Building a superpotential for a power-law potential, one function at a time

In the continuum in three dimensions, H = −∇² + V(r) (ħ = 1, mass ½), with V(r) = r^(1/8). Bound the lowest level E with ℓ = 0 and with ℓ = 1 by factorizing H. Errors are relative to the kinetic energy.

Bounds are rounded outwards (lower ones down, upper ones up). Errors come from the printed numbers, unless stated otherwise.

For ℓ = 0 and any φ(r), let A = d/dr − 1/r + φ. On reduced radial functions H = A†A + L, where L = V + φ′ + 2φ/r − φ², so E ≥ inf L (Barta), as A†A ≥ 0. If the solution of Au = 0 has a finite norm and energy, it gives the upper bound ⟨L⟩. Maximizing inf L is a convex problem. Of 28 candidate terms, each step adds the one that does best and can be rounded and proved in interval arithmetic, with near ties going to the shorter formula. A few of the others, picked by rank, are compared with it, using unrounded and uncertified optima. The tables give each step's bounds, L at a few radii, and the time to round and prove the lower bound. Errors are measured from the middle of the node count's interval.

1. Alone, r^(1/16) leaves an error of 37%. Using a constant instead would make it 1.2 times as large, and using r/√(1 + r²) instead would make it 1.3 times as large. With φ = 0.25r^(1/16), L = 0.515625/r^(15/16) + 0.9375r^(1/8) ≥ 1.2552, tightest at r ≈ 3.8. Here u = r exp(−4r^(17/16)/17).
2. Adding r e^(−0.05r) removes 86% of the error. That gain would be 98% as large with r/√(25 + r²), 47% with 1/(5 + r) and under 1% with 1/r. With φ = 0.11r^(1/16) + 0.0414r e^(−0.05r), L = 0.226875/r^(15/16) + 0.9879r^(1/8) + 0.1242e^(−0.05r) − 0.00207r e^(−0.05r) − 0.009108r^(17/16) e^(−0.05r) − 0.00171396r²e^(−0.1r) ≥ 1.2791, tightest at r ≈ 2.7 and 11. Here u = r exp(−44r^(17/16)/425 + 16.56e^(−0.05r) + 0.828r e^(−0.05r)).
3. Adding r/√(4 + r²) removes 88% of the error. That gain would be 85% as large with r/(1 + r²), 51% with 1/(2 + r) and under 1% with 1/r. With φ = 0.03r^(1/16) + 0.0395r e^(−0.05r) + 0.09847r/√(4 + r²), φ′ = 0.001875/r^(15/16) + 0.001975(20 − r)e^(−0.05r) + 0.39388/(4 + r²)^(3/2) and L ≥ 1.28241, tightest at r ≈ 0.71, 3.5 and 8.5.
4. Adding r e^(−0.04r²) removes 49% of the error. That gain would be 66% as large with e^(−0.5r). With φ = 0.037r^(1/16) + 0.04154r e^(−0.05r) + 0.077r/√(4 + r²) + 0.0022r e^(−0.04r²), φ′ = 0.0023125/r^(15/16) + 0.002077(20 − r)e^(−0.05r) + 0.308/(4 + r²)^(3/2) + 0.000088(25 − 2r²)e^(−0.04r²) and L ≥ 1.28264, tightest at r ≈ 1.1, 3.3 and 6.3.
5. Adding r/(1 + r²) removes 42% of the error. That gain would be 85% as large with e^(−r). With φ = 0.018r^(1/16) + 0.0434r e^(−0.05r) + 0.0862r/√(4 + r²) + 0.00283r e^(−0.04r²) + 0.0204r/(1 + r²), φ′ = 0.001125/r^(15/16) + 0.00217(20 − r)e^(−0.05r) + 0.3448/(4 + r²)^(3/2) + 0.0001132(25 − 2r²)e^(−0.04r²) − 0.0204(1 + r)(r − 1)/(1 + r²)² and L ≥ 1.28274, tightest at r ≈ 2.6 and 6.6.

A validated node count gives 1.28287646 < E < 1.28287647, with a kinetic energy near 0.0755.
step | lower | error | upper | error | L(0.7) | L(2.6) | L(4.7) | L(7.6) | L(10) | time
1 | 1.2552 | 37% | 1.2870 | 5.5% | 1.6170 | 1.2670 | 1.2584 | 1.2850 | 1.3097 | 10 ms
2 | 1.2791 | 5.0% | 1.28301 | 0.18% | 1.3735 | 1.2792 | 1.2815 | 1.2810 | 1.2795 | 30 ms
3 | 1.28241 | 0.62% | 1.2828806 | 0.0055% | 1.28243 | 1.28284 | 1.28265 | 1.28250 | 1.28277 | 60 ms
4 | 1.28264 | 0.31% | 1.2828805 | 0.0053% | 1.28506 | 1.28271 | 1.28267 | 1.28268 | 1.28318 | 90 ms
5 | 1.28274 | 0.18% | 1.2828794 | 0.0039% | 1.28284 | 1.28275 | 1.28280 | 1.28276 | 1.28309 | 0.1 s

Refitting without one term multiplies the final unrounded error by 59 (r^(1/16)), 27 (r e^(−0.05r)), 7.0 (r/√(4 + r²)), 3.5 (r e^(−0.04r²)) and 1.7 (r/(1 + r²)). At step 5 the dual optimum (uncertified), the lowest-energy distribution that these terms can't rule out, puts probabilities 0.017, 0.380 and 0.603 at r ≈ 0.632, 2.54 and 6.69. Its ⟨r⟩ ≈ 5.01 and ⟨V⟩ ≈ 1.21 compare with the true 5.05 and 1.21.

For ℓ = 1, L = V + φ′ + 4φ/r − φ².

1. Alone, r^(1/16) leaves an error of 19%. Using a constant instead would make it 1.2 times as large, and using 1/(20 + r) instead would make it 1.8 times as large. With φ = 0.25r^(1/16), L = 1.015625/r^(15/16) + 0.9375r^(1/8) ≥ 1.3594, tightest at r ≈ 7.2. Here u = r² exp(−4r^(17/16)/17).
2. Adding r e^(−0.05r) removes 93% of the error. That gain would be 99% as large with r/(400 + r²). With φ = 0.07r^(1/16) + 0.0373r e^(−0.05r), L = 0.284375/r^(15/16) + 0.9951r^(1/8) + 0.1865e^(−0.05r) − 0.001865r e^(−0.05r) − 0.005222r^(17/16) e^(−0.05r) − 0.00139129r²e^(−0.1r) ≥ 1.3738, tightest at r ≈ 4.0 and 9.6. Here u = r² exp(−28r^(17/16)/425 + 14.92e^(−0.05r) + 0.746r e^(−0.05r)).
3. Adding r e^(−0.0025r²) removes 50% of the error. That gain would be 54% as large with r/√(400 + r²). With φ = 0.047r^(1/16) + 0.069r e^(−0.05r) − 0.02084r e^(−0.0025r²), φ′ = 0.0029375/r^(15/16) + 0.00345(20 − r)e^(−0.05r) + 0.0001042(r² − 200)e^(−0.0025r²) and L ≥ 1.37434, tightest at r ≈ 2.7, 8.9 and 23.

A validated node count gives 1.37487453 < E < 1.37487455, with a kinetic energy near 0.0809.
step | lower | error | upper | error | L(2) | L(5.2) | L(8.1) | L(12) | L(20) | time
1 | 1.3594 | 19% | 1.3775 | 3.2% | 1.5526 | 1.3686 | 1.3606 | 1.3779 | 1.4246 | 7 ms
2 | 1.3738 | 1.3% | 1.374955 | 0.099% | 1.3846 | 1.3742 | 1.3741 | 1.3748 | 1.3975 | 30 ms
3 | 1.37434 | 0.66% | 1.3748758 | 0.0016% | 1.37577 | 1.37524 | 1.37442 | 1.37512 | 1.37533 | 60 ms

At step 3 the dual optimum (uncertified), the lowest-energy distribution that these terms can't rule out, puts probabilities 0.106, 0.890 and 0.004 at r ≈ 2.74, 8.80 and 23.5. Its ⟨r⟩ ≈ 8.22 and ⟨V⟩ ≈ 1.29 compare with the true 8.38 and 1.29.

These factorizations alone put the excitation energy between 0.09146 and 0.09214.